Magnetization curves of an Ising model on the triangular bilayer, with J₁, J₁′, J₂, J₃ and J₄′

The infinite triangular bilayer consists of the integer points (x, y, z) with z = 0 or 1, with metric R² = x² + xy + y² + z². Each site has a spin σ = ±1, and H = Σ J σᵢσⱼ, counting each pair once, with couplings labelled by symmetry class.

class | R² | example | pairs per site
1 | 1 | (0,0,0) to (1,0,0), Δz = 0 | 3
1′ | 1 | (0,0,0) to (0,0,1), Δz = ±1 | 1/2
2 | 2 | (0,0,0) to (1,0,1) | 3
3 | 3 | (0,0,0) to (1,1,0) | 3
4′ | 4 | (0,0,0) to (1,1,1), Δz = ±1 | 3

Bound the least energy per site E₀ at each magnetization M from 0 to 1, for (J₁, J₁′, J₂, J₃, J₄′) = (8, 1, 5, −1, 2) and (6, 5, 1, 2, −3).

With spatial averages M = ⟨σ⟩ and C = ⟨σᵢσⱼ⟩, the energy per site is E = 3J₁C₁ + (1/2)J₁′C₁′ + 3J₂C₂ + 3J₃C₃ + 3J₄′C₄′. An inequality that holds in every state of a small cluster can be averaged over all the cluster's symmetry images. That makes it a linear constraint on these moments in any configuration, periodic or not. Below, a, b, c, … are the values on a cluster's sites, in order, and brackets give the classes of their pairs. Coexisting domains of two structures attain the chord between their points (M, E). Kanamori's method proves a chord to be E₀ by writing E minus the chord as a sum of nonnegative terms.

For (8, 1, 5, −1, 2), E = 24C₁ + (1/2)C₁′ + 15C₂ − 3C₃ + 6C₄′. A search of periodic cells suggests these structures, with moments (M, C₁, C₁′, C₂, C₃, C₄′):
I: σ = −1 only at (0,0,0), (1,0,0), (0,0,1), with periods (1,1,0), (−1,2,0) (6-site cell); (0, −1/3, 1/3, −1/3, 1, 1/3); E = −83/6
II: σ = −1 only where x − y ≡ 0 mod 3 (6-site cell); (1/3, −1/3, 1, −1/3, 1, 1); E = −19/2
III: σ = −1 only at (0,0,0), (0,0,1), with periods (2,0,0), (0,2,0) (8-site cell); (1/2, 0, 1, 0, 0, 0); E = 1/2
IV: σ = −1 only at (0,0,1), with periods (1,1,0), (−1,2,0) (6-site cell); (2/3, 1/3, 1/3, 1/3, 1, 1/3); E = 73/6
V: σ = +1 everywhere; (1, 1, 1, 1, 1, 1); E = 85/2

On the right triangle a (0,0,0), b (1,1,0), c (0,0,1) [ac in class 1′; ab in 3; bc in 4′], ⟨(b+c−a)²⟩ = 3 − 2C₁′ − 2C₃ + 2C₄′ ≥ 1, as the sum is odd, so L₁ = 1 − C₁′ − C₃ + C₄′ ≥ 0.
On the triangle a (0,0,0), b (0,1,0), c (1,0,1) [ab in 1; ac, bc in 2], (a+b+c)² ≥ 1 gives L₂ = 1 + C₁ + 2C₂ ≥ 0.
On (0,0,0), (1,0,0), (0,1,0) [all pairs in class 1], (a+b+c)² ≥ 1 gives L₃ = 1 + 3C₁ ≥ 0.
On a (0,0,0), b (1,0,0), c (2,0,0), d (0,1,0), e (1,1,0), f (0,2,0), g (1,0,1), k (0,1,1), l (1,1,1), add these lines, whose means follow the arrows:
  −(a + b + c + d + e + f) − 2(g + k + l) → −12M
  2(gk + gl + kl) + ab + ad + bc + bd + be + ce + de + df + ef → 15C₁
  bg + dk + el → 3C₁′
  ag + ak + bk + bl + cg + cl + dg + dl + eg + ek + fk + fl → 12C₂
  al + ck + fg → 3C₄′
Over 2⁹ states the least sum is −7, so L₄ = 7 − 12M + 15C₁ + 3C₁′ + 12C₂ + 3C₄′ ≥ 0.
Chord I–II is exact, as E − (13M − 83/6) = (11/4)L₁ + L₂ + (9/4)L₃ + (13/12)L₄ + (1/4)(1 − C₃) ≥ 0.
On (0,0,0), (1,0,1) [in class 2], L₅ = ⟨(1−a)(1−b)⟩ = 1 − 2M + C₂ ≥ 0.
On the tetrahedron a (0,0,0), b (1,0,0), c (0,1,0), d (0,0,1) [ab, ac, bc in 1; ad in 1′; bd, cd in 2], ⟨(a+b+c−d−1)²⟩ = 5 − 4M + 6C₁ − 2C₁′ − 4C₂ ≥ 1, so L₆ = 2 − 2M + 3C₁ − C₁′ − 2C₂ ≥ 0.
On the octahedron a (0,0,0), b (1,0,0), c (0,1,0), d (1,0,1), e (0,1,1), f (1,1,1) [ab, ac, bc, de, df, ef in 1; bd, ce in 1′; ad, ae, be, bf, cd, cf in 2; af in 4′], ⟨(a+b+c+d+e+f−3)²⟩ = 15 − 36M + 12C₁ + 4C₁′ + 12C₂ + 2C₄′ ≥ 1, so L₇ = 7 − 18M + 6C₁ + 2C₁′ + 6C₂ + C₄′ ≥ 0.
Chord II–III is exact, as E − (60M − 59/2) = 3L₁ + L₅ + 2L₆ + 3L₇ + (1/2)(1 − C₁′) ≥ 0.
On (0,0,0), (1,1,1) [in class 4′], L₈ = ⟨(1−a)(1−b)⟩ = 1 − 2M + C₄′ ≥ 0.
On (0,0,0), (1,0,0) [in class 1], L₉ = ⟨(1−a)(1−b)⟩ = 1 − 2M + C₁ ≥ 0.
Chord III–IV is exact, as E − (70M − 69/2) = 3L₁ + (9/2)L₅ + (7/4)L₇ + (5/4)L₈ + (27/2)L₉ ≥ 0.
On (0,0,0), (0,0,1) [in class 1′], L₁₀ = ⟨(1−a)(1−b)⟩ = 1 − 2M + C₁′ ≥ 0.
Chord IV–V is exact, as E − (91M − 97/2) = 15L₅ + 6L₈ + 24L₉ + (1/2)L₁₀ + 3(1 − C₃) ≥ 0.

So in a field, with energy E − hM, M = 0 for 0 < h < 13, M = 1/3 for 13 < h < 60, M = 1/2 for 60 < h < 70, M = 2/3 for 70 < h < 91 and M = 1 for h > 91. A linear program at fixed M also bounds E₀, starting from the range that the one-site moment leaves each term alone (Fréchet's inequalities). The table gives its bound at the M of I, II, III and IV as larger clusters are admitted, and the worst gap there, relative to the 128/9 by which II beats a random arrangement with the same M, which has E = 85/18.

M | 0 | 1/3 | 1/2 | 2/3 | gap
each term alone (Fréchet) | −97/2 | −109/6 | −3 | 73/6 | 244%
plus L on ≤ 3 sites | −45/2 | −109/6 | −3 | 73/6 | 61%
plus L on ≤ 4 sites | −45/2 | −109/6 | −3 | 73/6 | 61%
plus L on ≤ 6 sites | −45/2 | −19/2 | 1/2 | 73/6 | 61%
plus L on ≤ 9 sites | −83/6 | −19/2 | 1/2 | 73/6 | 0

For (6, 5, 1, 2, −3), E = 18C₁ + (5/2)C₁′ + 3C₂ + 6C₃ − 9C₄′. The candidates are:
VI: σ = −1 only where y + z ≡ 0 mod 2 (4-site cell); (0, −1/3, −1, 1/3, −1/3, 1/3); E = −25/2
II: M = 1/3, E = −15/2
VII: σ = −1 only at (0,0,0), (0,1,1), with periods (2,0,0), (0,2,0) (8-site cell); (1/2, 0, 0, 1/3, 0, 1/3); E = −2
VIII: σ = −1 only where x − y + 3z ≡ 0 mod 6 (12-site cell); (2/3, 1/3, 1/3, 1/3, 5/9, 7/9); E = 25/6
IX: σ = −1 only at (0,0,0), (2,2,1), with periods (3,0,0), (0,3,0) (18-site cell); (7/9, 5/9, 5/9, 5/9, 5/9, 7/9); E = 169/18
V: M = 1, E = 41/2

On (0,1,0), (1,2,0), (2,0,1) [ab in 3; ac, bc in 4′], (a+b−c)² ≥ 1 gives L₁₁ = 1 + C₃ − 2C₄′ ≥ 0.
On the rhombus a (0,0,0), b (1,0,0), c (0,1,0), d (1,1,0) [ab, ac, bc, bd, cd in 1; ad in 3], ⟨(a+b+c+d−1)²⟩ = 5 − 8M + 10C₁ + 2C₃ ≥ 1, so L₁₂ = 2 − 4M + 5C₁ + C₃ ≥ 0.
On the tetrahedron a (−1,0,0), b (0,0,0), c (0,1,0), d (1,−1,1) [ab, bc in 1; bd in 2; ac in 3; ad, cd in 4′], ⟨(a+b+c−d−1)²⟩ = 5 − 4M + 4C₁ − 2C₂ + 2C₃ − 4C₄′ ≥ 1, so L₁₃ = 2 − 2M + 2C₁ − C₂ + C₃ − 2C₄′ ≥ 0.
On a (0,0,0), b (1,0,0), c (0,1,0), d (0,0,1), e (1,0,1), f (0,1,1) [ab, ac, bc, de, df, ef in 1; ad, be, cf in 1′; ae, af, bd, bf, cd, ce in 2], ⟨(a+b+c+d+e+f−1)²⟩ = 7 − 12M + 12C₁ + 6C₁′ + 12C₂ ≥ 1, so L₁₄ = 1 − 2M + 2C₁ + C₁′ + 2C₂ ≥ 0.
Chord VI–II is exact, as E − (15M − 25/2) = (1/2)L₃ + (5/2)L₁₁ + (3/2)L₁₂ + 2L₁₃ + (5/2)L₁₄ ≥ 0.
On a (2,−1,0), b (0,0,0), c (1,0,0), d (1,1,0), e (0,0,1), f (1,1,1) [ac, bc, cd in 1; be, df in 1′; ce, cf in 2; ab, ad, bd, ef in 3; ae, af, bf, de in 4′], ⟨(a+b+c+d−e−f−1)²⟩ = 7 − 4M + 6C₁ − 4C₁′ − 4C₂ + 8C₃ − 8C₄′ ≥ 1, so L₁₅ = 3 − 2M + 3C₁ − 2C₁′ − 2C₂ + 4C₃ − 4C₄′ ≥ 0.
On the sites of L₁₄, ⟨(a+b+c+d+e+f−3)²⟩ = 15 − 36M + 12C₁ + 6C₁′ + 12C₂ ≥ 1, so L₁₆ = 7 − 18M + 6C₁ + 3C₁′ + 6C₂ ≥ 0.
Chord II–VII is exact, as E − (33M − 37/2) = (7/8)L₉ + (1/4)L₁₂ + (13/4)L₁₃ + (5/8)L₁₅ + (5/4)L₁₆ ≥ 0.
On a (1,−1,0), b (0,0,0), c (1,0,0), d (2,0,0), e (0,1,0), f (1,−1,1), g (0,0,1), k (1,0,1), l (2,0,1), m (0,1,1), add:
  −(d + l) − 7(a + e + f + m) − 9(c + k) − 10(b + g) → −68M
  2(ab + ac + bc + be + ce + fg + fk + gk + gm + km) + cd + kl → 22C₁
  2(bg + ck) → 4C₁′
  2(ag + bf + bk + bm + cg + eg) + ak + cf + cm + ek → 16C₂
  2(ae + fm) + ad + de + fl + lm → 8C₃
  −(al + df + dm + el) → −4C₄′
Over 2¹⁰ states the least sum is −30, so L₁₇ = 15 − 34M + 11C₁ + 2C₁′ + 8C₂ + 4C₃ − 2C₄′ ≥ 0.
Chord VII–VIII is exact, as E − (37M − 41/2) = (3/2)L₉ + 4L₁₃ + (1/2)L₁₆ + (1/2)L₁₇ ≥ 0.
On a (1,−1,0), b (2,−1,0), c (0,0,0), d (1,0,0), e (2,0,0), f (−1,1,0), g (0,1,0), k (1,1,0), l (2,1,0), m (−1,2,0), o (0,2,0), p (1,2,0), r (0,0,1), s (1,0,1), t (2,0,1), u (0,1,1), v (1,1,1), w (0,2,1), add:
  −2(s + u + v) − 6(a + b + f + l + m + p) − 12(c + e + o) − 14(d + g + k) → −120M
  2(ac + be + cd + cf + cg + de + dg + dk + ek + el + gk + go + ko + mo + op) + ad + bd + fg + gm + kl + kp − (rs + ru + st + tv + uw + vw) → 30C₁
  2(ar + bt + fr + lt + mw + pw) + as + bs + dr + dt + du + dv + fu + gr + gs + gv + gw + ks + kt + ku + kw + lv + mu + pv → 30C₂
  2(ae + ag + bc + bk + ck + cm + df + dl + do + eg + ep + fo + gp + km + lo + rv + sw + tu) → 36C₃
  −2(at + au + br + bv + cv + dw + eu + fs + fw + gt + kr + ls + lw + mr + mv + os + pt + pu) → −36C₄′
  2(ce + co + eo) − 2(rt + rw + tw) → 0, in a further class 4, with R² = 4
Over 2¹⁸ states the least sum is −68, so L₁₈ = 34 − 60M + 15C₁ + 15C₂ + 18C₃ − 18C₄′ ≥ 0.
Chord VIII–IX is exact, as E − (47M − 163/6) = (7/2)L₅ + (19/2)L₉ + (5/2)L₁₀ + 3L₁₃ + (1/6)L₁₈ ≥ 0.
Chord IX–V is exact, as E − (50M − 59/2) = (15/2)L₅ + (39/4)L₉ + 4L₁₀ + 3L₁₃ + (3/4)L₁₅ ≥ 0.
So M = 0 for 0 < h < 15, M = 1/3 for 15 < h < 33, M = 1/2 for 33 < h < 37, M = 2/3 for 37 < h < 47, M = 7/9 for 47 < h < 50 and M = 1 for h > 50. At M = 0 the linear program's bound, with Fréchet's inequalities always kept, drops from −25/2 to −129/10 without L₃, −155/12 without L₁₁, −13 without L₁₂ and −27/2 without L₁₄. No other single L matters there.

The searches whose results were kept took 2 s.